Barta bounds for the 4pπ level of SN²²⁺ at R = 0.8

An electron in ℝ³ has H = −½Δ − 16/r_A − 7/r_B in atomic units, with A and B fixed 0.8 apart. With ξ = (r_A+r_B)/0.8 and η = (r_B−r_A)/0.8, 4pπ is ρe^(iφ)f(ξ)g(η), in cylindrical ρ and φ, where f has 2 nodes and g has no node. We enclose its energy E without any integral.

Bounds are rounded outwards (lower ones down, upper ones up). Gaps come from the printed bounds.

For E = −(25/8)p², 2r_Ar_B(H−E) acts on fg as the sum of
X = −(ξ²−1)∂² − 4ξ∂ + p²(ξ²−1) − 18.4ξ and Y = −(1−η²)∂² + 4η∂ + p²(1−η²) − 7.2η.
X's third eigenvalue α and Y's lowest β grow with p and cancel at 4pπ, so α + β ≥ 0 at some p proves E ≥ −(25/8)p². Barta's inequality, applied between the nodes, keeps them within the ranges of Xf/f and Yg/g for trial functions with the right numbers of nodes. These ratios have poles unless Xf and Yg vanish at the nodes.

From below, take p = 2.02, t = (ξ−1)/(ξ+1) in [0,1), and f = (ξ+1)^(2.56) e^(−2.02ξ)h(t). Then Xf/f has the term (4.04×4.56 − 18.4)ξ ≥ 0.0224, and the rest is −15.462 − 9.114t − [t(1−t)²h″ + (2 − 4.96t − 5.12t²)h′]/h. Put h = (t−0.18)(t−0.434)exp(∫v dt) with v ≈ 0.026 + 0.125t, which makes Xf vanish at 0.18 and 0.434. That makes the rest
0.205 − 1.194t + 1.740t² + 0.012t³ + 0.025t⁴ − 0.016t⁵,
whose turning and end values are 0.205 at t = 0, 0.001 at 0.34 and 0.772 at 1. Adding the ξ term's 0.0224, α ≥ 0.02.
Put g = exp(∫v dη) with v = 1.8. Then Yg/g = 4.080 − 7.2η − 4.080η² − (1−η²)(3.24) + 4η(1.8)
= 0.840 − 0.840η²,
whose turning and end values are 0.000 at η = −1, 0.840 at 0 and 0.000 at 1. So β ≥ 0.00, α + β ≥ 0.02, and E ≥ −(25/8)(2.02)² ≥ −12.76. Here and below, coefficients are shown rounded, but each step and value uses the exact ones.

From above, take p = 1.992, and f = (ξ+1)^(2.618) e^(−1.992ξ)h(t). Then Xf/f has the term (3.984×4.618 − 18.4)ξ ≤ −0.001888, and the rest is −15.6661 − 9.4719t − [t(1−t)²h″ + (2 − 4.732t − 5.236t²)h′]/h. Put h = (t−0.1854)(t−0.4407)exp(∫v dt) with v ≈ 0.0890 − 0.0181t, which makes Xf vanish at 0.1854 and 0.4407. That makes the rest
−0.5184 + 0.1031t − 0.1144t² − 0.0189t³ + 0.0039t⁴ − 0.0003t⁵,
whose turning and end values are −0.5184 at t = 0, −0.4965 at 0.41 and −0.5450 at 1. Adding the ξ term's −0.001888, α ≤ −0.498.
Put g = exp(∫v dη) with v = 1.904. Then Yg/g = 3.9681 − 7.2η − 3.9681η² − (1−η²)(3.6252) + 4η(1.904)
= 0.3428 + 0.416η − 0.3428η²,
whose turning and end values are −0.4160 at η = −1, 0.4690 at 0.61 and 0.4160 at 1. So β ≤ 0.470, α + β ≤ −0.028, and E ≤ −(25/8)(1.992)² ≤ −12.400.

At p = 2.02, α's floor 0.02 becomes −1.82 with the node 0.18 at 0.17, −13.69 with the node 0.18 at 0.19, −17.18 with the node 0.434 at 0.424 and −1.76 with the node 0.434 at 0.444. At p = 2.02, β's floor 0.00 becomes −7.20 without the coefficient 1.8. Without (ξ+1)^(2.56), Xf/f would fall like −10.32ξ and give no bound.

Tuning p, the nodes and the polynomials in the two exponents, of the listed degrees in t and η, gives these bounds on E. It starts from a fit to the finite-difference results below. The slack is how far the floors lie under α and β at the true p.
degrees | lower | upper | gap/(−E) | slack under α, β | time
2, 0 | −17.3 | −9.2 | 65% | 0.0003, 8 | 80 ms
2, 1 | −12.68 | −12.41 | 2.2% | 0.0003, 0.4 | 60 ms
3, 2 | −12.456 | −12.430 | 0.21% | 1×10⁻⁶, 0.04 | 70 ms
3, 3 | −12.4378 | −12.4332 | 0.037% | 1×10⁻⁶, 0.008 | 70 ms
4, 4 | −12.43430 | −12.43368 | 0.0050% | <10⁻⁶, 0.0009 | 90 ms
5, 6 | −12.433855 | −12.433840 | 0.00012% | <10⁻⁶, 2×10⁻⁵ | 0.1 s

Finite differences, uncertified, give E ≈ −12.4338 and α = −β ≈ −0.4457, with f vanishing at t ≈ 0.185 and 0.440.